Tsirelson's bound for a Bell operator with 6 + 4 observables

Hermitian operators Aᵢ on one system and Bⱼ on another all square to 1. Let E₀ be the least mean of H over all such operators and all states. Does the bound for numbers ±1 still hold?
  (a) H = A₁(3B₁ + 3B₂ + 3B₃) + A₂(3B₁ − 2B₂ + B₃) + A₃(2B₁ − 2B₂ + B₃ + 2B₄) + A₄(3B₁ − B₂ − 2B₄) + A₅(B₁ + 3B₃ − B₄) + A₆(B₁ − 2B₄)
  (b) H = A₁(B₁ + B₂ + B₃) + A₂(B₁ − B₂ − B₃) + A₃(B₁ + B₂ + B₃ + B₄) + A₄(B₁ − B₂ + B₄) + A₅(B₁ + B₃ − B₄) + A₆(B₁ + B₄)
  (c) H = A₁(2B₁ + B₂ + 2B₃) + A₂(2B₁ − 2B₂ − 2B₃) + A₃(B₁ − 3B₂ − 3B₃ − B₄) + A₄(B₁ + B₂ − B₄) + A₅(B₁ + 2B₃ + B₄) + A₆(3B₁ − B₄)

Bounds are rounded outwards (lower ones down, upper ones up). Percentages come from the rounded numbers as printed.

(a) Write H = Σ AᵢCᵢ. With numbers ±1, the best A's give −Σ|Cᵢ|, and B₁ = 1 loses nothing. The signs of the B's give Σ|Cᵢ| = 18 for ++++, 24 for +++−, 8 for ++−+, 14 for ++−−, 22 for +−++, 26 for +−+−, 18 for +−−+, 18 for +−−−. So classically H ≥ −26.

For operators, with braces for anticommutators,
  C₁² = 27 + 9{B₁, B₂} + 9{B₁, B₃} + 9{B₂, B₃}
  C₂² = 14 − 6{B₁, B₂} + 3{B₁, B₃} − 2{B₂, B₃}
  C₃² = 13 − 4{B₁, B₂} + 2{B₁, B₃} + 4{B₁, B₄} − 2{B₂, B₃} − 4{B₂, B₄} + 2{B₃, B₄}
  C₄² = 14 − 3{B₁, B₂} − 6{B₁, B₄} + 2{B₂, B₄}
  C₅² = 11 + 3{B₁, B₃} − {B₁, B₄} − 3{B₃, B₄}
  C₆² = 5 − 2{B₁, B₄}
Weights are chosen roughly in proportion to 1/√⟨Cᵢ²⟩ at a numerical minimum of ⟨H⟩. The anticommutators cancel or fit into squares: W = 2C₁² + 2C₂² + 3C₃² + 2C₄² + 2C₅² + 4C₆² = 191 − 12{B₁, B₂} + 36{B₁, B₃} − 10{B₁, B₄} + 8{B₂, B₃} − 8{B₂, B₄} = 292 − [(1/4)(5B₁ + 4B₂ + 8B₄)² + (1/2)(7B₁ + 2B₂ − 8B₃)² + (1/9)(−8B₁ + 9B₃)² + (5/36)B₁²] ≤ 292. As ⟨AᵢCᵢ⟩² ≤ ⟨Cᵢ²⟩, Cauchy–Schwarz gives ⟨H⟩² ≤ (1/2 + 1/2 + 1/3 + 1/2 + 1/2 + 1/4)·292 = 2263/3, and E₀ ≥ −27.4652.

In a singlet, spin components along unit vectors a and b have the mean product −a·b, so an Aᵢ along Cᵢ gives minus its length. With Pauli matrices Z and X, take B₁ = Z, B₂ = −(5/13)Z − (12/13)X, B₃ = Z, B₄ = −(4/5)Z + (3/5)X. Then
  C₁ = (63/13)Z − (36/13)X, of length 9√65/13
  C₂ = (62/13)Z + (24/13)X, of length 2√1105/13
  C₃ = (141/65)Z + (198/65)X, of length 3√6565/65
  C₄ = (324/65)Z − (18/65)X, of length 18√13/13
  C₅ = (24/5)Z − (3/5)X, of length 3√65/5
  C₆ = (13/5)Z − (6/5)X, of length √205/5
and ⟨H⟩ ≤ −27.1284, which breaks the classical bound.

Hence −27.4652 ≤ E₀ ≤ −27.1284, a gap of 30% of the trial state's violation of the classical bound (27.1284 − 26 = 1.1284).

(b) The signs of the B's give Σ|Cᵢ| = 12 for ++++, 10 for +++−, 8 for ++−+, 4 for ++−−, 10 for +−++, 6 for +−+−, 10 for +−−+, 8 for +−−−. So classically H ≥ −12.

For operators,
  C₁² = 3 + {B₁, B₂} + {B₁, B₃} + {B₂, B₃}
  C₂² = 3 − {B₁, B₂} − {B₁, B₃} + {B₂, B₃}
  C₃² = 4 + {B₁, B₂} + {B₁, B₃} + {B₁, B₄} + {B₂, B₃} + {B₂, B₄} + {B₃, B₄}
  C₄² = 3 − {B₁, B₂} + {B₁, B₄} − {B₂, B₄}
  C₅² = 3 + {B₁, B₃} − {B₁, B₄} − {B₃, B₄}
  C₆² = 2 + {B₁, B₄}
Then W = 3C₁² + 4C₂² + 3C₃² + 4C₄² + 5C₅² + 4C₆² = 68 − 2{B₁, B₂} + 7{B₁, B₃} + 6{B₁, B₄} + 10{B₂, B₃} − {B₂, B₄} − 2{B₃, B₄} = 105 − [(1/5)(−6B₁ + B₂ + 2B₃ + 5B₄)² + (1/45)(9B₁ + 16B₂ − 23B₃)² + (2/99)(−10B₂ + 11B₃)² + (1/11)B₂²] ≤ 105. So ⟨H⟩² ≤ (1/3 + 1/4 + 1/3 + 1/4 + 1/5 + 1/4)·105 = 679/4, and E₀ ≥ −√679/2 ≥ −13.0289.

Take B₁ = Z, B₂ = (5/13)Z + (12/13)X, B₃ = (3/5)Z + (4/5)X, B₄ = (4/5)Z − (3/5)X. Then
  C₁ = (129/65)Z + (112/65)X, of length √29185/65
  C₂ = (1/65)Z − (112/65)X, of length √12545/65
  C₃ = (181/65)Z + (73/65)X, of length √38090/65
  C₄ = (92/65)Z − (99/65)X, of length √18265/65
  C₅ = (4/5)Z + (7/5)X, of length √65/5
  C₆ = (9/5)Z − (3/5)X, of length 3√10/5
and ⟨H⟩ ≤ −12.9429, which breaks the classical bound.

Hence −13.0289 ≤ E₀ ≤ −12.9429, a gap of 9.1% of the trial state's violation of the classical bound (12.9429 − 12 = 0.9429).

(c) The signs of the B's give Σ|Cᵢ| = 20 for ++++, 20 for +++−, 6 for ++−+, 14 for ++−−, 12 for +−++, 14 for +−+−, 16 for +−−+, 22 for +−−−. So classically H ≥ −22.

For operators,
  C₁² = 9 + 2{B₁, B₂} + 4{B₁, B₃} + 2{B₂, B₃}
  C₂² = 12 − 4{B₁, B₂} − 4{B₁, B₃} + 4{B₂, B₃}
  C₃² = 20 − 3{B₁, B₂} − 3{B₁, B₃} − {B₁, B₄} + 9{B₂, B₃} + 3{B₂, B₄} + 3{B₃, B₄}
  C₄² = 3 + {B₁, B₂} − {B₁, B₄} − {B₂, B₄}
  C₅² = 6 + 2{B₁, B₃} + {B₁, B₄} + 2{B₃, B₄}
  C₆² = 10 − 3{B₁, B₄}
Then W = 3C₁² + 2C₂² + C₃² + 5C₄² + 3C₅² + 2C₆² = 124 + 7{B₁, B₃} − 9{B₁, B₄} + 23{B₂, B₃} − 2{B₂, B₄} + 9{B₃, B₄} = 195 − [(1/9)(9B₁ − 7B₃ + 9B₄)² + (2B₂ − 2B₃ + B₄)² + (1/18)(18B₂ − 19B₃)² + (1/2)B₃²] ≤ 195. So ⟨H⟩² ≤ (1/3 + 1/2 + 1 + 1/5 + 1/3 + 1/2)·195 = 559, and E₀ ≥ −√559 ≥ −23.6432.

Take B₁ = Z, B₂ = X, B₃ = X, B₄ = −(4/5)Z + (3/5)X. Then
  C₁ = 2Z + 3X, of length √13
  C₂ = 2Z − 4X, of length 2√5
  C₃ = (9/5)Z − (33/5)X, of length 3√130/5
  C₄ = (9/5)Z + (2/5)X, of length √85/5
  C₅ = (1/5)Z + (13/5)X, of length √170/5
  C₆ = (19/5)Z − (3/5)X, of length √370/5
and ⟨H⟩ ≤ −23.2174, which breaks the classical bound.

Hence −23.6432 ≤ E₀ ≤ −23.2174, a gap of 35% of the trial state's violation of the classical bound (23.2174 − 22 = 1.2174).